Size consistency of a 2-RDM bound: one C–H σ bond and one N–N π bond of diazirine, far from the π and unpaired electrons of the radical cation of cyclobutanone with its C5–H11 bond stretched to 1.90 Å

A. Diazirine (CH₂N₂, SMILES C1N=N1, with its heavy atoms numbered from the left). Bond lengths in Å: N2–N3 1.22; C–H5 1.08. We keep 4 electrons in 4 atom-centred combinations of RHF/cc-pVDZ orbitals, and freeze the other 18. They are 1 = sp(C→H5), 2 = s(H5), 3 = p(N2), 4 = p(N3).

B. C₄H₆O⁺, the radical cation of cyclobutanone (SMILES O=C1CCC1, with its heavy atoms numbered from the left), with its C5–H11 bond stretched from 1.09 to 1.90 Å. Bond lengths in Å: O–C2 1.16. We keep 3 electrons in 3 localized ROHF/6-31G orbitals of the doublet, and freeze the other 34. Filled in the mean field: 5 = π(O–C2). Half filled: 6 = p(O). Empty: 7 = π*(O–C2).

H = Σ h_pq E_pq + ½ Σ (pq|rs)(E_pq E_rs − δ_qr E_ps), where E_pq = a_p†a_q + b_p†b_q, and a and b annihilate up and down electrons. Our bounds are for this finite model, defined by these rounded integrals, with h_pq = h_qp, (pq|rs) = (qp|rs) = (rs|pq) and all others zero. All energies are in millihartree.
h11 = −1699, h22 = −1387, h33 = −1461, h44 = −1461, h55 = −2098, h66 = −1902, h77 = −1319, h12 = −437, h13 = 75, h14 = 75, h23 = −18, h24 = −18, h34 = −177, h56 = 6, h57 = −238, h67 = −8
(11|11) = 826, (11|22) = 508, (11|33) = 315, (11|44) = 315, (22|22) = 802, (22|33) = 232, (22|44) = 232, (33|33) = 734, (33|44) = 386, (44|44) = 734, (55|55) = 665, (55|66) = 568, (55|77) = 492, (66|66) = 598, (66|77) = 432, (77|77) = 557
(12|12) = 16, (13|13) = 2, (14|14) = 2, (34|34) = 7, (56|56) = 25, (57|57) = 126, (67|67) = 10
(11|12) = 8, (11|13) = 14, (11|14) = 14, (11|23) = 1, (11|24) = 1, (11|34) = 5, (22|12) = 29, (22|13) = 7, (22|14) = 7, (22|23) = −1, (22|24) = −1, (22|34) = 3, (33|12) = −6, (33|13) = −1, (33|14) = −5, (33|23) = −5, (33|24) = 2, (33|34) = −10, (44|12) = −6, (44|13) = −5, (44|14) = −1, (44|23) = 2, (44|24) = −5, (44|34) = −10, (55|56) = −3, (55|57) = 132, (55|67) = 4, (66|56) = −3, (66|57) = 113, (66|67) = 4, (77|56) = −2, (77|57) = −32, (77|67) = 3
(12|13) = 1, (12|14) = 1, (13|14) = 1, (13|34) = −1, (14|34) = −1, (56|57) = −1, (56|67) = 13, (57|67) = 1

A and B are so far apart that they don't interact, but we treat them as one system, so N = 7. Does the error of a lower bound add over the two, and how cheaply can we bound the energy E of the lowest doublet to within 0.15, using no density matrix that covers a whole molecule? The variational 2-RDM (two-electron reduced density matrix) lower bound, or bootstrap, is a semidefinite program. Its unknowns are the one- and two-body moments (expectation values), and it minimizes ⟨H⟩ under conditions that the true state meets. The moments that it finds, the minimizer, need not be those of any state. They can be taken real, and averaged over spin rotations, the changes of orbitals' signs that leave H unchanged and a common phase of A's orbitals. For an open shell, averaging over rotations makes the program smaller but the bound weaker. We start with the sum rules ⟨N⟩ = 7, ⟨E_pq N⟩ = 7⟨E_pq⟩ and ⟨S²⟩ = ¾, and with ⟨O†O⟩ ≥ 0 for every O that removes two electrons (the P condition), adds two (Q) or moves one (G). At each step we try further conditions, going on to larger ones, up to a limit, if none gains much. We shortlist them by their results, and from that list keep the cheapest that meets the target, or else the cheapest that gains at least nine tenths as much as the best.

For orbital 1, say, n1 = E11, m1 = 2 − n1, q1 = n1 − 1, S1 is its spin, and z1, s1 and d1 project on zero, single and double occupation. A configuration lists the number of electrons in each orbital. The upper bound comes from a trial state, here the lowest doublet eigenvector, at −9315.206. Its main configurations, with their weights rounded down, are 1111210 39.5%, 2011210 18.5%, 0211210 10.3%, 1120210 7.9%, 1102210 7.9%, 2020210 3.6%. Numbers are computed in floating point unless they are called proved. Proved bounds are rounded outwards. Unproved energies and gains can be off by 1 in their last digit, as we round them so that they add up. Working uses the printed numbers, an expectation value given without working uses the unrounded moments, and a 0 may be a small number rounded.

The best way to share the electrons is A with 4 electrons and spin 0, at −4978.153, and B with 3 electrons and spin ½, at −4337.053. On each alone, P, Q and G leave gaps of 0.027 and 0.249, which add up to 0.276. H has no terms that link A and B, so equally good minimizers can differ in the moments that do, and a difference or violation there may cost no energy.

Step 1. P, Q and G give −9316.747, which leaves a gap of 1.541. We show a few of the moments, rounded, in units of 10⁻⁴. We mostly pick ones that differ a lot from the trial state's, or that a test below depends on.
moment | meaning | trial state | minimizer
s6 | p(O) of B singly occupied | 10000 | 9938
z5 | π(O–C2) of B empty | 127 | 155
m5n7 | holes in π(O–C2) of B times electrons in π*(O–C2) of B | 546 | 625
m5q6 | holes in π(O–C2) of B times excess electrons in p(O) of B | 0 | 142
S5·S6 | spin correlation of π(O–C2) of B and p(O) of B | 7 | 39
E75 | an electron from π(O–C2) of B to π*(O–C2) of B | −549 | −571
E75² | a pair from π(O–C2) of B to π*(O–C2) of B | −2231 | −2377
Against the trial state, the minimizer changes the terms of H that move no electrons by −0.53. Among the others, it saves most on moving a pair from π(O–C2) of B to π*(O–C2) of B (−1.84), then an electron from π(O–C2) of B to π*(O–C2) of B (−0.55).

From the trial state to the minimizer, A's mean number of electrons goes 4.0000 → 3.9938, its variance 0.0000 → 0.0026 and its squared spin 0.0000 → 0.0044. A's energy changes by +2.21641, and B's by −3.75788.

To find the numbered tests, we scan thousands of simple inequalities at the minimizer, and pick a few that it breaks, favouring short ones with a large estimated gain. For contrast, we sometimes add one that it meets.

(1) X = q6 + n7 − m5, the electrons in molecule B less 3, takes integer values, so X² ≥ X.
⟨X⟩ = ⟨q6 + n7 − m5⟩ = 61 + 335 − 334 = 62
⟨X²⟩ = ⟨1 + m5 + n7 + 2 z5 − s6 + 2 d7 − 2 m5q6 − 2 m5n7 + 2 q6n7⟩ = 10000 + 334 + 335 + 2(155) − 9938 + 2(146) − 2(142) − 2(625) + 2(114) = 27
⟨½X(X − 1)⟩ = ½(27) − ½(62) = −17.5, which is impossible. The trial state gives 0.

(2) The spin of p(O) of B can couple to π(O–C2) of B only while that holds one electron, and S5·S6 is −¾ in a singlet and ¼ in a triplet. So S5·S6 ≤ ¼ s5.
⟨¼ s5 − S5·S6⟩ = ¼(24) − 39 = −33, which is impossible. The trial state gives 2.9.

Erdahl's T1 condition is ⟨O†O + OO†⟩ ≥ 0 for any sum O of products of three annihilators. The three-body terms cancel. T2 is like T1, but for products of a creator followed by two annihilators. T2′ extends T2 by letting each of its two squares add its own single annihilators, on any of the same orbitals, to O. Braces limit O to some orbitals. Three sets in braces give the orbitals for each of O's three factors. Doublet or quartet limits O to that spin. We can ask that a few orbitals have a positive reduced density matrix, with only the electron numbers and spins that the other orbitals can complete. Its higher moments are new unknowns, shared with any other condition on those orbitals.
A condition's cost is its number of Lagrange multipliers: one for an equation or inequality, and r(r + 1)/2 for each spin block with r rows, which makes 3724 for P, Q and G. Its least eigenvalue is that of its matrix at the current minimizer, in the moments' units, with a row for each distinct product of operators. Its gain is the rise in the bound when we add it and solve again. A density matrix has a row for each allowed state. Higher moments are chosen to make the least eigenvalue as large as possible, even where kept conditions share them.
We usually include T1 or T2 on one whole molecule, drawn at random. To search for good orbitals for another condition, we estimate the gains of many choices, solve with up to three of the most promising, and list the best. Other candidates may just take the orbitals of a numbered test. In all we solve with 19 conditions, and list 10.
condition | cost | least eigenvalue | gain
(1) alone | 1 | – | 0.273
doublet T1 on {6}{5,7}{5,7} | 10 | −56 | 0.322
density matrix of {5,6} | 15 | −16 | 0.146
(1) for every choice of orbitals | 35 | – | 0.273
(2) for every choice of orbitals | 42 | – | 0.142
quartet T1 on {1,2,3,4,6} | 55 | −23 | 0.425
T2′ on {5,6} | 81 | −40 | 0.129
density matrix of {3,5,6} | 105 | −4.1 | 0.146
T1 on {1,2,3,4} | 220 | −24 | 0.625
quartet T2 on {1,2,3,4} | 300 | −29 | 0.547
We keep T1 on {1,2,3,4}, and the gap falls to 0.916.

Step 2.
moment | meaning | trial state | minimizer
q6n7 | excess electrons in p(O) of B times electrons in π*(O–C2) of B | 0 | 95
S5·S6 | spin correlation of π(O–C2) of B and p(O) of B | 7 | 49
S6·S7 | spin correlation of p(O) of B and π*(O–C2) of B | −27 | 11
E75² | a pair from π(O–C2) of B to π*(O–C2) of B | −2231 | −2356
E76² | a pair from p(O) of B to π*(O–C2) of B | 0 | −2

A's mean number of electrons goes 4.0000 → 3.9986, its variance 0.0000 → 0.0013 and its squared spin 0.0000 → 0.0011. A's energy changes by +0.768, and B's by −1.684.

(3) The spin of π(O–C2) of B can't pair fully with p(N2) of A and π*(O–C2) of B at once. They have spin j ≤ 1, and its product with a spin ½ is at least −(j + 1)/2. So S5·(S3 + S7) ≥ −s5.
⟨s5 + S3·S5 + S5·S7⟩ = 22 + 0 + (−13) = 9, so it holds. The trial state gives 30.

(4) An orbital that is empty or doubly occupied acts as a spin ½ (Anderson's pseudospin), which adding a pair flips. W = ¼[(n6 − 1)(n7 − 1) + (E67² + E76²)] is a product of the pseudospins of p(O) of B and π*(O–C2) of B. It is ¼ or −¾ if neither is singly occupied, and otherwise 0. So W ≤ ¼(1 − s6).
⟨¼(1 − s6) − W⟩ = ⟨¼ + ¼ q6 − ¼ s6 − ¼ q6n7 − ½ E76²⟩ = 2500 + ¼(15) − ¼(9984) − ¼(95) − ½(−2) = −15, which is impossible. The trial state gives 0.1.

(5) W = S2·S5 − 3 S5·S6 vanishes unless π(O–C2) of B has an unpaired electron. If only orbital 2 has one too, W ≥ −¾, and if only 6 has, W ≥ −¾. If both have, W is −½ in the quartet and ½ ± ½√13 in the doublets. So, rounding down, W ≥ −(11/8) s5.
⟨(11/8) s5 + S2·S5 − 3 S5·S6⟩ = (11/8)(22) + 0 − 3(49) ≈ −117, which is impossible. The trial state gives 34.

We solve with 17 conditions, and list 12.
condition | cost | least eigenvalue | gain
density matrix of {6,7} | 15 | −8.5 | 0.145
doublet T1 on {5,6,7} | 36 | −61 | 0.736
T1 on {5,6,7} | 37 | −61 | 0.905
(4) for every choice of orbitals | 42 | – | 0.074
(3) for every choice of orbitals | 105 | – | 0.000
density matrix of {3,5,6} | 105 | −5.5 | 0.422
density matrix of {2,5,6} | 105 | −5.5 | 0.422
(5) for every choice of orbitals | 210 | – | 0.183
quartet T2 on {3,5,6,7} | 300 | −8.3 | 0.018
quartet T2 on {1,2,3,4} | 300 | −0.14 | 0.002
density matrices of {1,5,6}, {2,5,6} and {3,5,6} | 315 | −5.5 | 0.422
T2′ on {5,6,7} | 606 | −69 | 0.911
The last addition has raised the gain of the density matrix of {3,5,6} from 0.146 to 0.422. We keep T1 on {5,6,7}, and the gap falls to 0.011.

In place of our additions, the density matrices of {1,2,3,4} and {5,6,7} would treat each molecule exactly, cost 1048 and leave 0.000. Since H conserves A's number of electrons, we could also fix it with further sum rules, and take the least of the bounds for all possible numbers. For those nearest the trial state's, P, Q and G alone then give −9000.196 for 3, −9315.701 for 4 and −8330.498 for 5.

Our two additions cost 257, and meet the target. Leaving out each addition in turn would lose 0.744 and 0.905. For comparison, P, Q and G would leave 0.011 with all of T1 at a cost of 6958, or 0.000 with all of T2′ at a cost of 74781.

For the member of the multiplet with Sz = S, which S₊ annihilates, instead of the average over rotations, P, Q and G alone would cost 10675 and leave an energy gap of 0.797.

For the conditions that we kept, the Lagrange multipliers write H as a constant plus terms with nonnegative expectation values (a sum-of-squares certificate, too long to print). Rounding them and the trial state, checking in exact arithmetic and rounding the result outwards proves −9315.218 ≤ E ≤ −9315.206.
Evaluating the certificate in the trial state shows where the remaining gap is, rounded so as to add up: 0.007 in P, 0.001 in Q, 0.001 in G and 0.002 in T1 on {1,2,3,4}. The other condition has under 0.001.